Building Bazley's bound for ¹A₁, ³T₂ and ¹T₂ in He₄⁶⁺ (regular tetrahedron, R = 2 bohr)

Two electrons move in the continuum around fixed nuclei: He(1), He(2), He(3) and He(4) form a regular tetrahedron of edge R, where R = 2. In atomic units Ĥ = h₁ + h₂ + 1/r₁₂, with h = −∇²/2 − 2/r_He(1) − 2/r_He(2) − 2/r_He(3) − 2/r_He(4). Energies omit the nuclear repulsion, 6·4/2 = 12. The point group is Td, with He(1) at (0.71, 0.71, 0.71), He(2) at (−0.71, −0.71, 0.71), He(3) at (0.71, −0.71, −0.71) and He(4) at (−0.71, 0.71, −0.71). In each of the sectors ¹A₁ (totally symmetric), ³T₂ (transforming like z) and ¹T₂, the levels are E₀ ≤ E₁ ≤ …, with each multiplet counted once. Which configurations carry the lower bound on E₀?

Bounds are rounded outwards (lower ones down, upper ones up). Gaps and percentages come from the printed numbers.

The states of h below −1.58 are counted by the eigenvalues above 1 of its Birman–Schwinger kernel. Expanding that in 2024 Sturmians, with a bound on the rest, shows that eigenvalue number 27 is at most 0.966, so there are only 26: 4×a₁ + 5×t₂ + 2×e + t₁. Gaussian orbitals |i⟩ approximate those, and 2×a₁ + t₂ + e more, marked °, allow for correlation. Bounds on their residuals prove h ≥ Σ eᵢ|i⟩⟨i| − 1.58(1 − P), where P projects on all 33. These are the main ones used below, with their radius about the centre of charge and their e:

orbital | √⟨r²⟩ | e
1a₁ | 1.19 | −5.612
1t₂ | 1.40 | −4.801
2t₂ | 1.76 | −3.070
2a₁ | 1.84 | −3.039
1e | 1.9 | −2.780
3a₁ | 2.2 | −2.391
3t₂ | 2.6 | −2.316
4a₁ | 3.4 | −1.768
6a₁° | 2.9 | −0.932

Without repulsion a configuration has its bare energy, the sum of its e. A state with an electron outside P is only known to lie above −5.612 − 1.58 = −7.192, a ceiling on every bound from these orbitals. Bazley's projection restores part of the repulsion: by Cauchy–Schwarz, 1/r₁₂ is at least the operator that is (Q r₁₂ Q)⁻¹ on a set Q of configurations and 0 elsewhere, so that replacement lowers every level. A bound is set either by an eigenvalue of the matrix inside Q or by something left outside. Q starts from the lowest configuration. Each later step adds the lowest one outside if that holds the bound down, and otherwise the one that gains most at that step. The first few give a certificate: with their bare energies D on a diagonal and a rounded matrix M ≥ Q r₁₂ Q, completing squares in D + M⁻¹ − x leaves as many negative ones as there are eigenvalues below x. That is done with the exact M⁻¹ and shown rounded, without terms under 0.0005, and rounding M and x can leave it a little below the table's row for the same configurations. The conclusions use each table's last row, and not these short certificates.

¹A₁ has 6·7/2 (a₁⊗a₁) + 6·7/2 (t₂⊗t₂) + 3·4/2 (e⊗e) + 1·2/2 (t₁⊗t₁) = 49 configurations. From above, 64 correlated Gaussians give −10.4803, which leaves 0.7437 to recover from bare (1a₁)².

added to Q | its bare energy | bound set by | E₀ ≥ | recovered
(1a₁)² | −5.612 − 5.612 = −11.224 | Q's matrix | −10.582 | 86.3%
(1t₂)² | −4.801 − 4.801 = −9.602 | Q's matrix | −10.544 | 91.4%
1a₁ 2a₁ | −5.612 − 3.039 = −8.651 | Q's matrix | −10.525 | 94.0%
1t₂ 3t₂ | −4.801 − 2.316 = −7.117 | Q's matrix | −10.521 | 94.5%
(2a₁)² | −3.039 − 3.039 = −6.078 | Q's matrix | −10.519 | 94.8%
1a₁ 4a₁ | −5.612 − 1.768 = −7.380 | Q's matrix | −10.517 | 95.1%
1a₁ 6a₁° | −5.612 − 0.932 = −6.544 | Q's matrix | −10.514 | 95.5%
all 49 |  | Q's matrix | −10.502 | 97.1%

For the first three, with x = −10.526:

rows of M | rows of M⁻¹, to four decimals | diagonal of D + M⁻¹ − x
1.556  −0.458  −0.375 | 0.7328  0.2201  0.1050 | 0.0348
−0.458  1.373  0.318 | 0.2201  0.8230  −0.0918 | 1.7470
−0.375  0.318  1.951 | 0.1050  −0.0918  0.5477 | 2.4227

The quadratic form is about 2.423(v₃ + 0.043v₁ − 0.038v₂)² + 1.744(v₂ + 0.129v₁)² + 0.0014v₁². Outside Q nothing is below 1a₁ 3a₁ at −8.003, so E₀ ≥ −10.526, against the table's −10.525.

³T₂ has 6·6 (a₁⊗t₂) + 6·5/2 (t₂⊗t₂) + 6·3 (t₂⊗e) + 6·1 (t₂⊗t₁) + 3·1 (e⊗t₁) = 78 configurations. From above, 128 correlated Gaussians give −9.8606, which leaves 0.5524 to recover from bare 1a₁ 1t₂.

added to Q | its bare energy | bound set by | E₀ ≥ | recovered
1a₁ 1t₂ | −5.612 − 4.801 = −10.413 | Q's matrix | −9.906 | 91.8%
1t₂ 2a₁ | −4.801 − 3.039 = −7.840 | Q's matrix | −9.893 | 94.1%
1t₂ 2t₂ | −4.801 − 3.070 = −7.871 | Q's matrix | −9.887 | 95.2%
1a₁ 3t₂ | −5.612 − 2.316 = −7.928 | Q's matrix | −9.884 | 95.8%
1t₂ 1e | −4.801 − 2.780 = −7.581 | Q's matrix | −9.882 | 96.1%
1t₂ 4a₁ | −4.801 − 1.768 = −6.569 | Q's matrix | −9.881 | 96.3%
1t₂ 6a₁° | −4.801 − 0.932 = −5.733 | Q's matrix | −9.880 | 96.5%
all 78 |  | Q's matrix | −9.873 | 97.8%

For the first three, with x = −9.888:

rows of M | rows of M⁻¹, to four decimals | diagonal of D + M⁻¹ − x
1.970  −0.362  −0.250 | 0.5302  0.0849  0.0547 | 0.0052
−0.362  2.203  0.089 | 0.0849  0.4682  −0.0090 | 2.5162
−0.250  0.089  2.283 | 0.0547  −0.0090  0.4444 | 2.4614

The quadratic form is about 2.516(v₂ + 0.034v₁ − 0.004v₃)² + 2.461(v₃ + 0.022v₁)² + 0.0011v₁². Outside Q nothing is below 1a₁ 2t₂ at −8.682, so E₀ ≥ −9.888, against the table's −9.887.

¹T₂ has 6·6 (a₁⊗t₂) + 6·7/2 (t₂⊗t₂) + 6·3 (t₂⊗e) + 6·1 (t₂⊗t₁) + 3·1 (e⊗t₁) + 1·2/2 (t₁⊗t₁) = 85 configurations. From above, 128 correlated Gaussians give −9.6363, which leaves 0.7767 to recover from bare 1a₁ 1t₂.

added to Q | its bare energy | bound set by | E₀ ≥ | recovered
1a₁ 1t₂ | −5.612 − 4.801 = −10.413 | Q's matrix | −9.719 | 89.4%
1a₁ 3t₂ | −5.612 − 2.316 = −7.928 | Q's matrix | −9.709 | 90.6%
(1t₂)² | −4.801 − 4.801 = −9.602 | Q's matrix | −9.699 | 91.9%
1t₂ 2t₂ | −4.801 − 3.070 = −7.871 | Q's matrix | −9.695 | 92.4%
1t₂ 1e | −4.801 − 2.780 = −7.581 | Q's matrix | −9.691 | 93.0%
1t₂ 3a₁ | −4.801 − 2.391 = −7.192 | Q's matrix | −9.689 | 93.2%
1t₂ 2a₁ | −4.801 − 3.039 = −7.840 | Q's matrix | −9.687 | 93.5%
all 85 |  | Q's matrix | −9.672 | 95.4%

For the first three, with x = −9.7:

rows of M | rows of M⁻¹, to four decimals | diagonal of D + M⁻¹ − x
1.441  −0.264  −0.481 | 0.7848  0.0718  0.2326 | 0.0718
−0.264  2.716  0.052 | 0.0718  0.3750  0.0094 | 2.1470
−0.481  0.052  1.607 | 0.2326  0.0094  0.6916 | 0.7896

The quadratic form is about 2.147(v₂ + 0.033v₁ + 0.004v₃)² + 0.790(v₃ + 0.294v₁)² + 0.0010v₁². Outside Q nothing is below 1a₁ 2t₂ at −8.682, so E₀ ≥ −9.7, against the table's −9.699.

Taking out of the full Q every configuration with an orbital of one symmetry lowers the bounds by:

orbitals | ¹A₁ | ³T₂ | ¹T₂
a₁ | 0.722 (to bare (1a₁)²) | 0.540 (to bare 1a₁ 1t₂) | 0.741 (to bare 1a₁ 1t₂)
t₂ | 0.044 | 0.540 (to bare 1a₁ 1t₂) | 0.741 (to bare 1a₁ 1t₂)
e | 0.002 | 0.003 | 0.010
t₁ | under 0.001 | under 0.001 | 0.001

The full bounds took 26 s. In the vector that attains each (uncertified), the slack comes from the projected repulsion and from replacing h by e. Those two parts reach from the unrounded bound up to that vector's own true energy, and so need not add up to the gap to the Gaussians' upper bound. That gap is also given relative to the ionization energy (the ion's ground energy, from a separate trial function, less this level's upper bound: −5.611 + 10.480 = 4.869 for ¹A₁, −5.611 + 9.860 = 4.249 for ³T₂, −5.611 + 9.636 = 4.025 for ¹T₂).

sector | leading weights | true − projected repulsion | ⟨h₁ + h₂⟩ − bare | gap
¹A₁ | (1a₁)² 0.975, (1t₂)² 0.019, 1a₁ 2a₁ 0.0038 | 0.7017 − 0.6775 = 0.0242 | 0.0022 | 0.0217 (0.45%)
³T₂ | 1a₁ 1t₂ 0.997, 1t₂ 2a₁ 0.0015, 1t₂ 2t₂ 0.00073 | 0.5434 − 0.5323 = 0.0111 | 0.0023 | 0.0124 (0.29%)
¹T₂ | 1a₁ 1t₂ 0.905, (1t₂)² 0.090, 1a₁ 3t₂ 0.0013 | 0.7016 − 0.6569 = 0.0447 | 0.0024 | 0.0357 (0.89%)